The equation of state of the Hubbard model on the three-leg ladder

Spin-½ electrons move on an infinite one-dimensional lattice with sites A, B and C in each cell. Each cell's bonds, with the far end's cell offset in brackets, are of three types:
  α (legs): A–A(1), C–C(1), with t = 1
  β (legs): B–B(1), with t = 1
  γ (rungs): A–B, B–C, with t = 0.5
Coordination numbers are 3 for A and C, and 4 for B.

  H = −Σ_bonds t T_ij + Σ_sites U d_i,

with T_ij = Σ_σ (c†_iσ c_jσ + h.c.), n_i = n_i↑ + n_i↓ and d_i = n_i↑ n_i↓. Here U = 3. Let e(n) be the ground-state energy per site at n electrons per site. What do bounds on it prove about the chemical potential, the charge gap at n = 1 and phase separation?

Bounds are rounded outwards (lower ones down, upper ones up), the lines' intercepts down and trial values Φ up. Percentages come from the printed numbers.

Lower bounds come from Anderson's argument. In a symmetry-averaged state equivalent terms have equal means, so one cell of H − μ Σ n_i has the same mean as any cluster operator h with the same total coefficient for each type of term. That mean is at least the lowest level of h over all particle numbers. The equivalent sites are A ~ C. The coefficients are optimized on the sites A0 B0 A1 B1, and then on A0 B0 A1 B1 A2 B2 A3 B3, there with T_ij and S_i·S_j allowed on further pairs (S_i the spin at i), in 8 s a point. Sites are named by position, so B1 is site B of cell 1. Upper bounds are from matrix-product states of bond dimension up to 56. The gap between the two is given relative to the energy that the upper bound gains over uncorrelated sites, filled at random so as to minimize just the on-site terms.

At n = 1, with sites numbered from 1 as listed, the coefficients on four sites, at μ = 1.5, round to
  h = −2 T_13 − T_24 − (T_12 + T_34)/2 + 6(d_1 + d_3)/2 + 3(d_2 + d_4)/2 − 3(n_1 + n_3)/2 − 1.5(n_2 + n_4)/2.
With 0, 1, 2, … electrons the lowest levels are about 0.00, −3.63, −6.31, −7.70, −8.669, −7.70, −6.31, −3.63, 0.00. The proved minimum gives e ≥ [−8.6692 + 1.5 × 3]/3 ≥ −1.390.

The table's other lower bounds, including all those on 8 sites, come from separate certificates that are not shown. Unless stated otherwise, what follows uses the better lower bound in each row. Each certificate holds at every density, as a line of slope μ below e(n).
n | lower bound, 4 sites | lower bound, 8 sites | upper bound | uncorrelated sites | gap | the better bound's line
1/6 | −0.452 | −0.439 | −0.403 | 0 | 8.9% | −0.028 − 2.468n
1/3 | −0.853 | −0.760 | −0.675 | 0 | 13% | −0.32 − 1.322n
1/2 | −1.210 | −0.937 | −0.827 | 0 | 13% | −0.503 − 0.869n
2/3 | −1.312 | −1.031 | −0.862 | 0 | 20% | −0.747 − 0.426n
5/6 | −1.374 | −1.010 | −0.815 | 0 | 24% | −1.596 + 0.703n
1 | −1.390 | −0.842 | −0.697 | 0 | 21% | −2.346 + 1.504n
7/6 | −0.874 | −0.510 | −0.306 | 0.500 | 25% | −3.19 + 2.297n
Exactly, e(0) = 0 and e(2) = 3.

Since e is convex, its slopes on either side of n lie between those of any chords to a lower and a higher density. The best chords give:
  n = 1/6: μ ≥ (−0.439 − 0)/(1/6) ≥ −2.64 and μ ≤ (−0.675 + 0.439)/(1/6) ≤ −1.41
  n = 1/3: μ ≥ (−0.760 + 0.403)/(1/6) ≥ −2.15 and μ ≤ (−0.827 + 0.760)/(1/6) ≤ −0.40
  n = 1/2: μ ≥ (−0.937 + 0.675)/(1/6) ≥ −1.58 and μ ≤ (−0.815 + 0.937)/(1/3) ≤ 0.37
  n = 2/3: μ ≥ (−1.031 + 0.675)/(1/3) ≥ −1.07 and μ ≤ (−0.697 + 1.031)/(1/3) ≤ 1.01
  n = 5/6: μ ≥ (−1.010 + 0.827)/(1/3) ≥ −0.55 and μ ≤ (−0.697 + 1.010)/(1/6) ≤ 1.88
  n = 1: μ ≥ (−0.842 + 0.862)/(1/3) ≥ 0.06 and μ ≤ (−0.306 + 0.842)/(1/6) ≤ 3.22
  n = 7/6: μ ≥ (−0.510 + 0.697)/(1/6) ≥ 1.12 and μ ≤ (3 + 0.510)/(5/6) ≤ 4.22
The charge gap at n = 1, the jump of the slope, is at most 3.22 − 0.06 = 3.16. Chords cannot show that it is positive.

If two densities coexist, e is linear between them. That rules out these pairs, and any that enclose them:
  0 and 1/3: mixed with weights 1/2 and 1/2, they have energy at least −0.380, but e(1/6) ≤ −0.403;
  1/6 and 2/3: mixed with weights 2/3 and 1/3, they have energy at least −0.637, but e(1/3) ≤ −0.675;
  1/3 and 1: mixed with weights 1/2 and 1/2, they have energy at least −0.801, but e(2/3) ≤ −0.862;
  2/3 and 7/6: mixed with weights 1/3 and 2/3, they have energy at least −0.684, but e(1) ≤ −0.697;
  1 and 2: mixed with weights 5/6 and 1/6, they have energy at least −0.202, but e(7/6) ≤ −0.306.

At a given μ the density minimizes e − μn. A line a + sn and a trial value Φ of e − μn then require a + (s − μ)n ≤ Φ.
  At μ = −1.5 the state with n = 1/3 reaches −0.175, so n ≥ (−0.175 + 0.028)/(−2.468 + 1.5) ≥ 0.15 and n ≤ (−0.175 + 0.503)/(−0.869 + 1.5) ≤ 0.52.
  At μ = −0.5 the state with n = 1/2 reaches −0.577, so n ≥ (−0.577 + 0.320)/(−1.322 + 0.5) ≥ 0.31 and n ≤ (−0.577 + 1.596)/(0.703 + 0.5) ≤ 0.85.
  At μ = 0.5 the state with n = 5/6 reaches −1.231, so n ≥ (−1.231 + 0.503)/(−0.869 − 0.5) ≥ 0.53 and n ≤ (−1.231 + 3.190)/(2.297 − 0.5) ≤ 1.10.
  At μ = 1.5 the state with n = 1 reaches −2.197, so n ≥ (−2.197 + 1.596)/(0.703 − 1.5) ≥ 0.75 and n ≤ (−2.197 + 3.190)/(2.297 − 1.5) ≤ 1.25.